A Peierls distortion of the Kondo lattice model on the diamond chain at n = 1

Spin-½ electrons move on an infinite one-dimensional lattice with sites A, B and C in each cell. Each site i also has a localized spin ½, labelled i′. Each cell's bonds, with the far end's cell offset in brackets, are A–B, A–C, B–A(1), C–A(1). Coordination numbers are 4 for A, and 2 for B and C.

  H = −Σ_bonds t T_ij + Σ_sites J_K S_i·S_i′,

with T_ij = Σ_σ (c†_iσ c_jσ + h.c.) and S_i the spin at i. Here t = 1 and J_K = −2. There is n = 1 electron per site, and e is the ground-state energy per site. A static distortion multiplies t by 1 + u on A–B and A–C, and by 1 − u on B–A(1) and C–A(1), at an elastic cost Ku² per site, with |u| ≤ 1. For which K does the minimum of Φ = e(u) + Ku² provably lie at u ≠ 0, and where?

Bounds on e, Φ and |u| are rounded outwards (lower ones down, upper ones up), and the limits on K down. Gaps come from the printed numbers.

Lower bounds come from Anderson's argument. In a symmetry-averaged state equivalent terms have equal means, so one cell of H has the same mean as any cluster operator h with the same total coefficient for each type of term. That mean is at least the lowest level of h over all particle numbers. The equivalent sites are B ~ C. At u ≠ 0 only the symmetries that keep the distortion count, so some types split. The coefficients are optimized on the sites A0 B0 A1, and then on A0 B0 C0 A1 B1, there with T_ij and S_i·S_j allowed on further pairs, in 13 s a point. Sites are named by position, so B1 is site B of cell 1. Upper bounds are from matrix-product states of bond dimension up to 56. The gap between the two is given relative to the energy 0.947 that the undistorted trial state gains over uncorrelated sites, filled at random so as to minimize just the on-site terms. At u = 0 these have energy −0.500.

At u = 0, with sites numbered from 1 as listed, the coefficients on three sites round to
  h = −4(T_12 + T_23)/2 − 2(S_1·S_1′ + S_3·S_3′)/2 − 4 S_2·S_2′.
With 0, 1, 2, … electrons the lowest levels are about 0.00, −3.48, −5.93, −6.157, −5.93, −3.48, 0.00. The proved minimum gives e ≥ −6.1572/3 ≥ −2.053.

At u = 0.5, the coefficients on three sites round to
  h = −3 T_12 − T_23 − 2 S_1·S_1′ − 4 S_2·S_2′.
The levels are about 0.00, −3.90, −6.674, −6.694, −6.674, −3.90, 0.00. The proved minimum gives e ≥ −6.6939/3 ≥ −2.232.

The table's other lower bounds, including all those on 5 sites, come from separate certificates that are not shown. Unless stated otherwise, what follows uses the better lower bound in each row.
u | lower bound, 3 sites | lower bound, 5 sites | upper bound | gap
0 | −2.053 | −1.599 | −1.447 | 16%
0.1 | −2.057 | −1.605 | – | –
0.2 | −2.074 | −1.618 | −1.498 | 13%
0.3 | −2.109 | −1.642 | −1.546 | 10%
0.4 | −2.162 | −1.678 | −1.610 | 7.2%
0.5 | −2.232 | −1.726 | −1.680 | 4.9%
0.6 | −2.317 | −1.785 | −1.756 | 3.1%
0.8 | −2.524 | −1.929 | −1.922 | 0.74%
1 | −2.769 | −2.102 | – | –

The lattice distorts if some trial state has Φ below the lower bound at u = 0:
  u = 0.2: −1.498 is too high
  u = 0.3: −1.546 is too high
  u = 0.4: (−1.599 + 1.610)/0.4² proves it for K < 0.068
  u = 0.5: (−1.599 + 1.680)/0.5² proves it for K < 0.324
  u = 0.6: (−1.599 + 1.756)/0.6² proves it for K < 0.436
  u = 0.8: (−1.599 + 1.922)/0.8² proves it for K < 0.504
So u ≠ 0 for every K < 0.504. The bound from three sites would prove nothing. If the trial energy at u = 0 were exact, the limit would be 1.275.

A symmetry reverses u, and e is concave in u since H is linear in it. So between grid points e lies above the chords of the lower bounds. At K = 0.4 the best trial state has Φ ≤ −1.922 + 0.4 × 0.8² ≤ −1.666.
range of u | slope of the chord | Φ is at least | verdict
0 to 0.1 | −0.06 | −1.602 | excluded
0.1 to 0.2 | −0.13 | −1.603 | excluded
0.2 to 0.3 | −0.24 | −1.606 | excluded
0.3 to 0.4 | −0.36 | −1.614 | excluded
0.4 to 0.5 | −0.48 | −1.626 | excluded
0.5 to 0.6 | −0.59 | −1.641 | excluded
0.6 to 0.8 | −0.72 | −1.673 | possible
0.8 to 1 | −0.865 | −1.702 | possible
Solving for the crossings, and rounding outwards, leaves 0.73 ≤ |u| ≤ 1.

At K = 0.28, u = 0.8 gives Φ ≤ −1.742, which leaves 0.77 ≤ |u| ≤ 1. At K = 0.8, u = 0.4 gives Φ ≤ −1.482, which leaves |u| ≤ 0.66. At K = 3, u = 0 gives Φ ≤ −1.447, which leaves |u| ≤ 0.25.